Six electrons in a three-dimensional parabolic dot

N = 6 electrons have H = Σ½(pᵢ² + rᵢ²) + ΣV(rᵢⱼ) on ℝ³, in oscillator units, with V = 0.5/r for each of 15 pair distances r. This is Hooke's atom with ω = 4 in atomic units. E is the ground-state energy.

Bounds are rounded outwards (lower ones down, upper ones up), and the constants in the Onsager bound in the safe direction. Gaps come from the printed numbers.

Filling shells gives 2 × 1.5 + 4 × 2.5 = 13 for V = 0, of which 11.5 is internal. Keeping fractions x of the internal kinetic energy and y of the trap leaves 11.5√(xy).

Tangent: convexity in r² gives 1/r ≥ 3/(2 × 2.3) − r²/(2 × 2.3³). Over 15 pairs that uses 6 × 0.5/2.3³ = 0.24657 of the trap, so E ≥ 1.5 + 11.5√0.75343 + 11.25/2.3, at least 16.37.

Pairs: give them 0.15 of the kinetic energy and 0.38 of the trap, as 0.3p²/6 + 0.38r²/12 + 0.5/r each. Its levels are certified to be at least 0.4482 if even and 0.4737 if odd, and the Young diagram [2³] allows the most even pairs, (15 − 3)/2 = 6. So E ≥ 1.5 + 11.5√(0.85 × 0.62) + 6 × 0.4482 + 9 × 0.4737 ≥ 16.80. Giving them everything, as Hall and Post do, yields 16.38.

Onsager: centre a countercharge 6 on the centre of mass, ρ = 0, filling a ball of radius 2.3. Its potential is at least 9(1 − ρ²/15.87)/2.3, and its self-energy is 21.6/2.3. Spreading each electron in a ball of radius 2.3/∛6 costs at most 0.9∛6/2.3. As field energy is positive, ΣV + 0.24657 × ½Σρᵢ² ≥ 0.5 × (14.086 − 4.267) up to rounding, so E ≥ 1.5 + 11.5√0.75343 + 4.909, at least 16.39.

From above, average the C(6, 4) determinants of least quanta at internal frequency Ω. By relative quanta q, with 1/r in units of √(Ω/2π):
q | pairs | ⟨1/r⟩ | product
0 | 21/5 | 2 | 8.400
1 | 48/5 | 4/3 | 12.800
2 | 6/5 | 7/6 | 1.400
The sum is 22.600, so the energy is 1.5 + 5.75(Ω + 1/Ω) + 4.508√Ω, and Ω = 0.84 gives E ≤ 17.31.

Relative to the shift 17.31 − 13, the gaps are 22% for the tangent, 12% for pairs and 21% for Onsager, so 16.80 ≤ E ≤ 17.31.

For other N:
N | free | tangent point | tangent bound | radius | Onsager | Ω | upper
3 | 5.5 | 2.1 | 6.23 | 2.15 | 6.16 | 0.89 | 6.47
5 | 10.5 | 2.25 | 12.78 | 2.25 | 12.74 | 0.86 | 13.44
7 | 15.5 | 2.35 | 20.16 | 2.3 | 20.28 | 0.82 | 21.44
12 | 32 | 2.6 | 45.29 | 2.55 | 46.42 | 0.77 | 48.90